Extinction rate of an epidemic with temporary immunity

Each site of an infinite chain is empty (0) or holds a particle (infected, I, or recovered and immune, R). Strings of adjacent sites change as follows:
I → R at rate 1
R → 0 at rate 2
I0 → II and 0I → II at rate 0.25 each
IR → II and RI → II at rate 0.75 each
Bound the gap α above the empty state: the supremum of the rates at which the mean particle number decays exponentially from every finite start.

Bounds are rounded outwards (lower ones down, upper ones up). Percentages come from the printed bounds.

Let [w] count the occurrences of a pattern w, with * for any site, and let a prime denote the expected rate of change. Empty sites can be eliminated, as in [I0] = [I] − [II] − [IR]. Then
[I]′ = −0.5[I] − 0.5[II] + 0.5[IR] + 0.5[RI]
[R]′ = [I] − 2[R] − 0.75[IR] − 0.75[RI]
[II]′ = 0.5[I] − 2.5[II] + 0.5[IR] + 0.5[RI] + 0.5[I*I] − 0.5[III] + [IRI]
[IR]′ = [II] − 3.75[IR] + 0.25[I*R] − 0.25[IIR] − 0.75[IRI] + 0.5[IRR]
[RI]′ = [II] − 3.75[RI] − 0.75[IRI] + 0.25[R*I] − 0.25[RII] + 0.5[RRI]
[RR]′ = [IR] + [RI] − 4[RR] − 0.75[IRR] − 0.75[RRI]

Lower bounds. These equations need not close. It is enough to find a combination F, at least a multiple of the particle number, with F′ ≤ −γF in every finite configuration; then α ≥ γ.
- F = 10[I] + 3[R] has F′ = −2[I] − 6[R] − 5[II] + 2.75[IR] + 2.75[RI]. On the configurations I, R, II, IR, RI, RR, −F′/F is 0.20, 2.00, 0.45, 0.40, 0.40, 2.00. In general −F′ − 0.19F = 0.03[R] + 0.1[0I] + 2.75[0R] + 5.1[II] + 2.65[R0] + 5.4[RR] ≥ 0, so α ≥ 0.19.
- F = 30[I] + [R] − 4[II] + 4[IR] + 4[RI] + [RR] = 26[I] + [R] + 4[0I] + 4[IR] + 8[RI] + [RR] has F′ = −16[I] − 2[R] + 3[II] − 1.75[IR] − 1.75[RI] − 4[RR] − 2[I*I] + [I*R] + 2[III] − [IIR] − 10[IRI] + 1.25[IRR] + [R*I] − [RII] + 1.25[RRI]. On the configurations I, R, II, IR, RI, RR, −F′/F is 0.53, 2.00, 0.52, 0.56, 0.56, 2.67. In general −F′ − 0.5F = 0.5[R] + 1.5[RR] + [00I] + [00R] + 0.75[0RI] + 1.5[0RR] + 3[I0I] + 0.75[IR0] + 13.5[IRI] + [R0R] + 1.5[RR0] + 3[RRR] ≥ 0, so α ≥ 0.5.

Upper bounds. Ending the process once its particles span more than 2 sites only speeds the decay. The shapes I, R, II, IR, RI, RR then have the generator G = [[−1.5,1,0.5,0,0,0], [0,−2,0,0,0,0], [0,0,−2.5,1,1,0], [2,0,0.75,−4,0,1], [2,0,0.75,0,−4,1], [0,4,0,0,0,−4]]. The vector f = (29, 0, 34, 27, 27, 0) has −Gf = (26.5, 0, 31, 24.5, 24.5, 0) ≤ 0.914f, so α ≤ 0.914. Widths 1, 2, 3, 5, 7 with f optimized give 1.50, 0.913, 0.696, 0.582, 0.5650 (the last in 2 s).

An F with F′ ≥ −γF likewise gives α ≤ γ. Linear programs over the patterns up to each length, verified in integers, give:
length | α ≥ | α ≤ | seconds
1 | 0.197 | 1.00 | 0.3
2 | 0.522 | 0.631 | 0.2
3 | 0.5580 | 0.579 | 0.3
4 | 0.5605 | 0.5669 | 0.8
5 | 0.5605 | 0.5636 | 7

So 0.5605 ≤ α ≤ 0.5636, a width of 0.55% of the upper bound. Counts of single sites reach 35% of the upper bound.